Testing a local energy with a kink for a linear-plus-quartic potential on the line

(a) A particle on the line has H = −d²/dx² + V with V = x⁴/2 − |x| (ħ²/2m = 1). E₀ is its lowest energy. It is claimed that ξ = exp(|x| − 4x²/5 + 2|x|³/75) has Hξ/ξ ≥ C = 29/50 for x ≠ 0, and hence that E₀ ≥ C. Check the argument and its conclusion.
(b) As in (a), with V = 2x⁴ − |x|, ξ = exp(|x| − 6x²/5) and C = 7/5.
(c) As in (a), with V = 4x⁴ − |x|, ξ = exp(|x| − 3x²/2 + |x|³/12) and C = 463/250.

Bounds are rounded outwards (lower ones down, upper ones up). Gaps and percentages come from the rounded numbers as printed.

(a) The ground state has no node, so work among even states. By symmetry all formulas are written for x > 0.

With W = −ξ′/ξ = −2x²/25 + 8x/5 − 1 and U = V + W′ − W²,
  W′ = 8/5 − 4x/25 and W² = 4x⁴/625 − 32x³/125 + 68x²/25 − 16x/5 + 1
  U = 617x⁴/1250 + 32x³/125 − 68x²/25 + 51x/25 + 3/5
  U − 29/50 = (x − 6/5)²(617x²/1250 + 311x/216 + 1/72) + 557x³/675000 + 4081x²/375000 ≥ 0
so the premise is right. But W jumps from 1 to −1 at the origin, which adds −2δ(x) to U. The argument proves only H + 2δ(x) ≥ 29/50.

The state ψ = e^(−a²x²/2) has ⟨xⁿ⁺²⟩/⟨xⁿ⟩ = (n + 1)/(2a²) and ⟨x⟩ = 1/(√π·a), and kinetic energy a²/2. So ⟨H⟩ = a²/2 + 3/(8a⁴) − 1/(√π·a), which has a minimum near a = 0.992, and a = 1 gives E₀ ≤ 1/2 + 3/8 − 1/√π = 7/8 − 1/√π < 0.311. That is less than C, so the conclusion is false.

A valid lower bound. For real W(x), integrating ‖ψ′ + Wψ‖² by parts gives H = A†A + U, with A = d/dx + W and U = V + W′ − W² (W(0) = 0 leaves no boundary term). As A†A ≥ 0, E₀ ≥ inf U, and a number lies under U if the difference can be written with no negative term. With W = bx² + ax, U = (1/2 − b²)x⁴ − 2abx³ − a²x² + (2b − 1)x + a, and inf U is largest near a = 0.229 and b = 0.570. For W = 23x²/40 + 9x/40,
  W′ = 23x/20 + 9/40 and W² = 529x⁴/1600 + 207x³/800 + 81x²/1600
  U = 271x⁴/1600 − 207x³/800 − 81x²/1600 + 3x/20 + 9/40
  U − 9/40 = (271/1600)x²(x − 6/5)² + (591/4000)x(x − 1)² + 39x²/40000 + 9x/4000 ≥ 0
so E₀ ≥ 9/40 = 0.225.

So 0.225 ≤ E₀ ≤ 0.311, a gap of 10% of the zero-point energy (0.857). Numerically (uncertified) E₀ ≈ 0.2618. On the same scale the lower bound misses it by 4.3%, and the upper by 5.7%. C = 0.58 lies above the numerical E₀ by 37% of that scale.

(b) With W = −ξ′/ξ = 12x/5 − 1 and U = V + W′ − W²,
  W′ = 12/5 and W² = 144x²/25 − 24x/5 + 1
  U = 2x⁴ − 144x²/25 + 19x/5 + 7/5
  U − 7/5 = 2x⁴ − 144x²/25 + 19x/5 = 2x²(x − 1)² + 4x(x − 97/100)² + 91x/2500 ≥ 0
so the premise is right. But W jumps from 1 to −1 at the origin, which adds −2δ(x) to U. The argument proves only H + 2δ(x) ≥ 7/5.

The state ψ = e^(−a²x²/2) has ⟨xⁿ⁺²⟩/⟨xⁿ⟩ = (n + 1)/(2a²) and ⟨x⟩ = 1/(√π·a), and kinetic energy a²/2. So ⟨H⟩ = a²/2 + 3/(2a⁴) − 1/(√π·a), which has a minimum near a = 1.30, and a = 4/3 gives E₀ ≤ 8/9 + 243/512 − 3/(4√π) < 0.941. That is less than C, so the conclusion is false.

A valid lower bound. With W = bx² + ax, U = (2 − b²)x⁴ − 2abx³ − a²x² + (2b − 1)x + a, and inf U is largest near a = 0.785 and b = 0.816. For W = 4x²/5 + 4x/5,
  W′ = 8x/5 + 4/5 and W² = 16x⁴/25 + 32x³/25 + 16x²/25
  U = 34x⁴/25 − 32x³/25 − 16x²/25 + 3x/5 + 4/5
  U − 3/4 = (x − 5/6)²(34x²/25 + 74x/75 + 3/50) + 2x/135 + 1/120 ≥ 0
so E₀ ≥ 3/4 = 0.75.

So 0.750 ≤ E₀ ≤ 0.941, a gap of 15% of the zero-point energy (1.26). Numerically (uncertified) E₀ ≈ 0.8893. On the same scale the lower bound misses it by 11%, and the upper by 4.1%. C = 1.4 lies above the numerical E₀ by 41% of that scale.

(c) With W = −ξ′/ξ = −x²/4 + 3x − 1 and U = V + W′ − W²,
  W′ = 3 − x/2 and W² = x⁴/16 − 3x³/2 + 19x²/2 − 6x + 1
  U = 63x⁴/16 + 3x³/2 − 19x²/2 + 9x/2 + 2
  U − 463/250 = 63x⁴/16 + 3x³/2 − 19x²/2 + 9x/2 + 37/250 = (x − 4/5)²(63x²/16 + 39x/5 + 31/200) + (61/200)(x − 2/5)² ≥ 0
so the premise is right. But W jumps from 1 to −1 at the origin, which adds −2δ(x) to U. The argument proves only H + 2δ(x) ≥ 463/250.

The state ψ = e^(−a²x²/2) has ⟨xⁿ⁺²⟩/⟨xⁿ⟩ = (n + 1)/(2a²) and ⟨x⟩ = 1/(√π·a), and kinetic energy a²/2. So ⟨H⟩ = a²/2 + 3/a⁴ − 1/(√π·a), which has a minimum near a = 1.47, and a = 3/2 gives E₀ ≤ 9/8 + 16/27 − 2/(3√π) < 1.342. That is less than C, so the conclusion is false.

A valid lower bound. With W = bx² + ax, U = (4 − b²)x⁴ − 2abx³ − a²x² + (2b − 1)x + a, and inf U is largest near a = 1.14 and b = 1.02. For W = x² + 7x/6,
  W′ = 2x + 7/6 and W² = x⁴ + 7x³/3 + 49x²/36
  U = 3x⁴ − 7x³/3 − 49x²/36 + x + 7/6
  U − 11/10 = 3x⁴ − 7x³/3 − 49x²/36 + x + 1/15 = (x − 3/4)²(3x² + 13x/6 + 809/8784) + (20/183)(x − 59/160)² ≥ 0
so E₀ ≥ 11/10 = 1.1.

So 1.100 ≤ E₀ ≤ 1.342, a gap of 15% of the zero-point energy (1.59). Numerically (uncertified) E₀ ≈ 1.2886. On the same scale the lower bound misses it by 12%, and the upper by 3.4%. C = 1.852 lies above the numerical E₀ by 35% of that scale.